Bounding an observable with 2-RDM conditions: 8 electrons in 6 orbitals of the singlet N[C]O with its N–C–O–H6 dihedral at 150°

The singlet CH₃NO (SMILES N[C]O), turned about its C–O bond so that the dihedral N–C–O–H6 is 150° (from 0°). Bond lengths in Å: N–C 1.32; C–O 1.30. We keep 8 electrons in 6 localized RHF/6-31G* orbitals, and freeze the other 16. Filled in the mean field: 1 = σ(C–O), 2 = sp(O), 3 = π(N–C), 4 = sp(C). Empty: 5 = π*(N–C), 6 = σ*(C–O).

H = Σ h_pq E_pq + ½ Σ (pq|rs)(E_pq E_rs − δ_qr E_ps), where E_pq = a_p†a_q + b_p†b_q, and a and b annihilate up and down electrons. Our bounds are for this finite model, defined by these rounded integrals, with h_pq = h_qp, (pq|rs) = (qp|rs) = (rs|pq) and all others zero. Repulsion integrals under 8 were replaced by their mean field. All energies are in millihartree.
h11 = −4621, h22 = −3829, h33 = −2795, h44 = −3118, h55 = −3064, h66 = −3185, h12 = −235, h13 = −4, h14 = −93, h15 = 8, h16 = 149, h23 = −23, h24 = 83, h25 = −22, h26 = 149, h34 = 3, h35 = 261, h46 = −127, h56 = 6
(11|11) = 894, (11|22) = 608, (11|33) = 306, (11|44) = 426, (11|55) = 486, (11|66) = 732, (22|22) = 872, (22|33) = 240, (22|44) = 281, (22|55) = 353, (22|66) = 528, (33|33) = 585, (33|44) = 330, (33|55) = 415, (33|66) = 334, (44|44) = 655, (44|55) = 512, (44|66) = 490, (55|55) = 551, (55|66) = 520, (66|66) = 688
(12|12) = 37, (14|14) = 13, (15|15) = 17, (16|16) = 170, (25|25) = 18, (26|26) = 32, (34|34) = 9, (35|35) = 82, (45|45) = 66, (46|46) = 42, (56|56) = 36
(11|12) = 12, (11|16) = −101, (11|24) = −17, (11|25) = 15, (11|26) = −40, (11|35) = −71, (11|46) = 59, (22|12) = 41, (22|14) = −14, (22|16) = −154, (22|25) = 61, (22|26) = 18, (22|35) = −38, (22|46) = 41, (22|56) = −8, (33|16) = 42, (33|25) = −15, (33|26) = −17, (33|35) = 92, (33|46) = −20, (44|12) = −16, (44|14) = 16, (44|16) = 86, (44|25) = −20, (44|26) = −37, (44|35) = −79, (44|46) = −15, (55|14) = 9, (55|16) = 66, (55|25) = −15, (55|26) = −32, (55|35) = −55, (66|16) = −22, (66|24) = −11, (66|26) = −37, (66|35) = −76, (66|46) = 31
(12|14) = −9, (12|16) = −21, (12|25) = 8, (12|26) = −19, (12|56) = −11, (14|16) = 18, (14|46) = 16, (15|45) = 16, (15|56) = 18, (16|25) = −26, (16|26) = −15, (16|35) = −16, (16|46) = −14, (25|56) = −8, (34|45) = −22, (36|56) = −11, (45|56) = 23

We want two-sided bounds on A = n4, the number of electrons in sp(C), in the lowest singlet. Which conditions matter for it? The variational 2-RDM (two-electron reduced density matrix) lower bound, or bootstrap, is a semidefinite program. Its unknowns are the one- and two-body moments (expectation values), and it minimizes ⟨H⟩ under conditions that the true state meets. The moments that it finds, the minimizer, need not be those of any state. They can be taken real, and averaged over spin rotations. We start with the sum rules ⟨N⟩ = 8, ⟨E_pq N⟩ = 8⟨E_pq⟩ and ⟨S²⟩ = 0, and with ⟨O†O⟩ ≥ 0 for every O that removes two electrons (the P condition), adds two (Q) or moves one (G). To bound A, we minimize ⟨A⟩ or ⟨−A⟩ instead, with the ceiling ⟨H⟩ ≤ −17101.61, which is just above the energy of the trial state. At each step we try further conditions, going on to larger ones, up to a limit, if none gains much. We shortlist them by their results, and from that list keep the cheapest that narrows the range at least half as much as the best. Tables also give the gain in the energy bound.

For orbital 1, say, α1 = a1†a1, β1 = b1†b1, α1′ = 1 − α1, n1 = E11, m1 = 2 − n1, S1 is its spin, and z1, s1 and d1 project on zero, single and double occupation. A configuration lists the number of electrons in each orbital. We compare with a trial state, here the lowest singlet eigenvector, at −17101.620. Its main configurations, with their weights rounded down, are 222200 97.8%, 222020 0.83%, 220220 0.53%, 022202 0.42%, 112211 0.05%, 222002 0.05%. Numbers are computed in floating point unless they are called proved. Proved bounds are rounded outwards. Unproved energies and gains can be off by 1 in their last digit, as we round them so that they add up. Working uses the printed numbers, an expectation value given without working uses the unrounded moments, and a 0 may be a small number rounded.

The trial state has ⟨A⟩ = 1.9817. Adding λA to H, made Hermitian, would change its energy by λ⟨A⟩ − ½χλ² to second order, with χ = 0.104 per hartree. So actual states with a small extra energy g can shift ⟨A⟩ by about √(2χg). P, Q and G bound the energy by −17102.687, which is g = 1.077 below the ceiling, and that suggests a range of ±0.0150. Diagonalizing H + λA for all λ shows that actual singlet states within that g shift it by −0.0183 and +0.0118 at most.

Step 1. The range is 1.9623 to 1.9926, a width of 0.0303. We always look at the end that is further from the trial state's value. Here that is the lower end, the minimizer of ⟨A⟩. We show a few of the moments, rounded, in units of 10⁻⁵. We mostly pick ones that differ a lot from the trial state's, or that A or a test below depends on.
moment | meaning | trial state | minimizer
d6 | σ*(C–O) doubly occupied | 585 | 674
m4 | holes in sp(C) | 1832 | 3771
n4 | electrons in sp(C) | 198168 | 196229
n5 | electrons in π*(N–C) | 2927 | 4937
S1·S6 | spin correlation of σ(C–O) and σ*(C–O) | −60 | −31
E41 | an electron from σ(C–O) to sp(C) | 183 | 340
E54² | a pair from sp(C) to π*(N–C) | −18144 | −25561
Against the trial state, the minimizer changes the terms of H that move no electrons by +8.35. Among the others, it saves most on moving a pair from sp(C) to π*(N–C) (−4.89).
With K = n5 + n6 electrons excited, ⟨K(K − 1)⟩/⟨K⟩ would be 1 for double excitations alone. It is 1.00 in the trial state and 1.29 in the minimizer, whose excitations come in larger bunches.

In the first two steps we search separately for broken equations ⟨[H, E_pq]⟩ = 0, and may reserve a numbered test for one of them, even if other kinds of test promise more. To find the other numbered tests, we scan thousands of simple inequalities at the minimizer, and pick a few that it breaks, favouring short ones with a large estimated gain. For contrast, we sometimes add one that it meets.

(1) An eigenstate's energy doesn't change to first order when sp(C) is rotated into sp(O), so ⟨[H, E24]⟩ = 0. We write out the commutator's largest terms, with the moments as plain numbers, and add the others last.
⟨[H, E24]⟩ = ⟨−58 m4 − 325 E42 + 374 m4E42 − 159 E42n5 − 48 E52E54 − 214 E41 + 14 E61E62 + …⟩ = −58(0.03771) − 325(−0.0041) + 374(−0.00312) − 159(−0.00694) − 48(−0.0198) − 214(0.0034) + 14(0.02898) + (−0.116) ≈ −0.406, which is impossible.

(2) The spin of σ(C–O) can couple to σ*(C–O) only while that holds one electron, and S1·S6 is −¾ in a singlet and ¼ in a triplet. So S1·S6 ≥ −¾ s6.
⟨¾ s6 + S1·S6⟩ = ¾(35) + (−31) = −4.75, which is impossible. The trial state gives 5.8.

(3) X = m1 + m2 − n6, or 4 less the electrons in σ(C–O), sp(O) and σ*(C–O), takes integer values, so X² ≥ X.
⟨X⟩ = ⟨m1 + m2 − n6⟩ = 1174 + 253 − 1383 = 44
⟨X²⟩ = ⟨m1 + m2 + n6 + 2 z1 + 2 z2 + 2 d6 + 2 m1m2 − 2 m1n6 − 2 m2n6⟩ = 1174 + 253 + 1383 + 2(500) + 2(46) + 2(674) + 2(112) − 2(2279) − 2(311) = 294
⟨½X(X − 1)⟩ = ½(294) − ½(44) = 125, so it holds. The trial state gives 213.

(4) W = 5 S1·S6 − 3 S5·S6 vanishes unless σ*(C–O) has an unpaired electron. If only orbital 1 has one too, W ≥ −15/4, and if only 5 has, W ≥ −¾. If both have, W is ½ in the quartet and −4 or 3 in the doublets. So W ≥ −4 s6.
⟨4 s6 + 5 S1·S6 − 3 S5·S6⟩ = 4(35) + 5(−31) − 3(13) = −54, which is impossible. The trial state gives 64.

Erdahl's T1 condition is ⟨O†O + OO†⟩ ≥ 0 for any sum O of products of three annihilators. The three-body terms cancel. T2 is like T1, but for products of a creator followed by two annihilators. Braces limit O to some orbitals. Three sets in braces give the orbitals for each of O's three factors. We can ask that a few orbitals have a positive reduced density matrix, with only the electron numbers and spins that the other orbitals can complete. Its higher moments are new unknowns, shared with any other condition on those orbitals. The Brillouin conditions are ⟨[H, E_pq]⟩ = 0, which holds in any eigenstate.
A condition's cost is its number of Lagrange multipliers: one for an equation or inequality, and r(r + 1)/2 for each spin block with r rows, which makes 2034 for P, Q and G.
To search for good orbitals for a type of condition, we estimate the gains of many choices for the end that we look at, solve with up to three of the most promising, and list the best for that end. Other candidates may just take the orbitals of a numbered test. In all we solve with 16 conditions, and list 10.
condition | cost | energy gain | least ⟨A⟩ | greatest ⟨A⟩ | width
(1) alone | 1 | 0.000 | 1.9623 | 1.9926 | 0.0303
density matrix of {1,6} | 15 | 0.020 | 1.9623 | 1.9925 | 0.0302
Brillouin conditions | 15 | 0.000 | 1.9624 | 1.9926 | 0.0302
(2) for every choice of orbitals | 30 | 0.020 | 1.9623 | 1.9925 | 0.0302
T2 on {4,6} | 39 | 0.001 | 1.9624 | 1.9926 | 0.0302
density matrix of {1,5,6} | 91 | 0.271 | 1.9652 | 1.9915 | 0.0263
(4) for every choice of orbitals | 120 | 0.019 | 1.9623 | 1.9925 | 0.0302
T1 on {6}{1,4,5}{1,2,4,5} | 141 | 0.396 | 1.9671 | 1.9913 | 0.0242
T1 on {1,2,4,6} | 220 | 0.314 | 1.9660 | 1.9914 | 0.0254
T2 on {4,6}†{1,6}{1,2,4} | 308 | 0.255 | 1.9657 | 1.9920 | 0.0263
The Brillouin conditions close 0% of the energy gap, and under 1% of the range. We keep the density matrix of {1,5,6}.

Step 2. We look at the lower end, the minimizer of ⟨A⟩. The unit is now 10⁻⁴.
moment | meaning | trial state | minimizer
m4 | holes in sp(C) | 183 | 348
n4 | electrons in sp(C) | 19817 | 19652
n5 | electrons in π*(N–C) | 293 | 463
m4n5 | holes in sp(C) times electrons in π*(N–C) | 337 | 668
E54² | a pair from sp(C) to π*(N–C) | −1814 | −2463
⟨K(K − 1)⟩/⟨K⟩ is 1.19, against 1.00 in the trial state.

(5) This tests the amplitude for moving a pair from sp(C) to π*(N–C) with the T2 operators u = b1†a4a5, v = b4†a1a5 and w = b5†a1a4, writing (u,v) for ⟨u†v + vu†⟩.
(u,u) = ⟨β1′α4α5 + β1α4′α5′⟩ = ⟨½ m4 − ¼ m1m4 + ¼ m1n5 − ¼ m4n5 + ⅓ S1·S4 + ⅓ S1·S5 + ⅓ S4·S5⟩ = ½(348) − ¼(44) + ¼(49) − ¼(668) + ⅓(−5) + ⅓(−2) + ⅓(−5) = 4.25
(v,v) = ⟨α1β4′α5 + α1′β4α5′⟩ = ⟨½ m1 − ¼ m1m4 − ¼ m1n5 + ¼ m4n5 + ⅓ S1·S4 + ⅓ S1·S5 + ⅓ S4·S5⟩ = ½(113) − ¼(44) − ¼(49) + ¼(668) + ⅓(−5) + ⅓(−2) + ⅓(−5) ≈ 196
(w,w) = ⟨α1α4β5′ + α1′α4′β5⟩ = ⟨1 − ½ m1 − ½ m4 − ½ n5 + ¼ m1m4 + ¼ m1n5 + ¼ m4n5 + ⅓ S1·S4 + ⅓ S1·S5 + ⅓ S4·S5⟩ = 10000 − ½(113) − ½(348) − ½(463) + ¼(44) + ¼(49) + ¼(668) + ⅓(−5) + ⅓(−2) + ⅓(−5) ≈ 9724
(u,v) = ⟨−a4†b4†b1a1⟩ = ⟨−½ E41²⟩ = −½(66) = −33
(u,w) = ⟨a5†b5†b1a1⟩ = ⟨½ E51²⟩ = ½(−179) = −89.5
(v,w) = ⟨−a5†b5†b4a4⟩ = ⟨−½ E54²⟩ = −½(−2463) = 1231.5
For O = 20u + 9v − w, (O,O) = 400(4.25) + 81(196) + 9724 + 360(−33) − 40(−89.5) − 18(1231.5) = −3167, which is impossible. The trial state gives 2402.

Doublet or quartet limits O to that spin. A triangle inequality says that the probabilities of an occupation pattern on three spin orbitals and of its opposite have a nonnegative sum. The stability condition is ⟨[O†, [H, O]]⟩ ≥ 0 for every combination O of the E_pq, which keeps N and S and so can't lower the energy.
We solve with 15 conditions, and list 8.
condition | cost | energy gain | least ⟨A⟩ | greatest ⟨A⟩ | width
(5) with any coefficients | 6 | 0.079 | 1.9661 | 1.9913 | 0.0252
Brillouin conditions | 15 | 0.005 | 1.9654 | 1.9915 | 0.0261
density matrix of {1,4,5} | 91 | 0.323 | 1.9691 | 1.9898 | 0.0207
T1 on {6}{1,2,4,5}{1,2,4,5} | 157 | 0.225 | 1.9682 | 1.9906 | 0.0224
T1 on {1,2,4,6} | 220 | 0.178 | 1.9675 | 1.9907 | 0.0232
all triangle inequalities | 440 | 0.000 | 1.9652 | 1.9915 | 0.0263
doublet T1 on {4,6}{1,2,5,6}{1,4,5,6} | 465 | 0.255 | 1.9689 | 1.9905 | 0.0216
stability condition | 666 | 0.000 | 1.9652 | 1.9915 | 0.0263
We keep the density matrix of {1,4,5}.

Step 3. We look at the lower end, the minimizer of ⟨A⟩.
moment | meaning | trial state | minimizer
m4 | holes in sp(C) | 183 | 309
n4 | electrons in sp(C) | 19817 | 19691
n5 | electrons in π*(N–C) | 293 | 418
E54² | a pair from sp(C) to π*(N–C) | −1814 | −2332
E64² | a pair from sp(C) to σ*(C–O) | −458 | −558

T2′ extends T2 by letting each of its two squares add its own single annihilators, on any of the same orbitals, to O.
We solve with 11 conditions, and list 6.
condition | cost | energy gain | least ⟨A⟩ | greatest ⟨A⟩ | width
Brillouin conditions | 15 | 0.023 | 1.9695 | 1.9897 | 0.0202
quartet T2 on {1,4,6} | 45 | 0.040 | 1.9698 | 1.9896 | 0.0198
density matrix of {1,4,5,6} | 507 | 0.275 | 1.9741 | 1.9874 | 0.0133
T2′ on {1,4,6} | 606 | 0.041 | 1.9699 | 1.9895 | 0.0196
stability condition | 666 | 0.000 | 1.9691 | 1.9898 | 0.0207
T1 on {1,4,6}{1,2,5,6}{2,4,5,6} | 796 | 0.070 | 1.9706 | 1.9895 | 0.0189
We keep the density matrix of {1,4,5,6}.

Step 4. We look at the lower end, the minimizer of ⟨A⟩. The unit is now 10⁻⁵.
moment | meaning | trial state | minimizer
m4 | holes in sp(C) | 1832 | 2586
n4 | electrons in sp(C) | 198168 | 197414
n5 | electrons in π*(N–C) | 2927 | 3663
E54² | a pair from sp(C) to π*(N–C) | −18144 | −21645
E64² | a pair from sp(C) to σ*(C–O) | −4582 | −4959

We solve with 11 conditions, and list 9.
condition | cost | energy gain | least ⟨A⟩ | greatest ⟨A⟩ | width
Brillouin conditions | 15 | 0.001 | 1.9742 | 1.9874 | 0.0132
density matrices of {2,3,5}, {2,4,5} and {3,4,5} | 273 | 0.018 | 1.9745 | 1.9872 | 0.0127
density matrix of {2,4,5,6} | 507 | 0.061 | 1.9755 | 1.9867 | 0.0112
density matrices of {1,2,4,5} and {2,4,5,6} | 1014 | 0.085 | 1.9761 | 1.9863 | 0.0102
doublet T1 on {2,6}{1,2,3,4,5}{1,3,4,5,6} | 1275 | 0.022 | 1.9746 | 1.9871 | 0.0125
T1 on {1,4,6}{2,4,6}{1,2,3,5,6} | 1312 | 0.017 | 1.9745 | 1.9872 | 0.0127
all of T1 | 2695 | 0.049 | 1.9752 | 1.9868 | 0.0116
T2 on {1,2,4,6}†{1,2,4}{4,5,6} | 2874 | 0.016 | 1.9745 | 1.9872 | 0.0127
T2 on {1,2,3,4,5}†{1,2,4,5}{1,2,4,5,6} | 8535 | 0.061 | 1.9754 | 1.9866 | 0.0112
We keep the density matrix of {2,4,5,6}.

For comparison, we add whole conditions to P, Q and G in place of ours.
condition | cost | energy gap | width | width with the Brillouin conditions too
all of T1 | 2695 | 0.396 | 0.0185 | 0.0184
all of T2′ | 30201 | 0.008 | 0.0040 | 0.0040

For the conditions that we kept, the Lagrange multipliers write A and −A as constants plus terms with nonnegative expectation values (sum-of-squares certificates, too long to print). Rounding them and the trial state, checking in exact arithmetic and rounding the result outwards proves 1.9755 ≤ ⟨A⟩ ≤ 1.9867.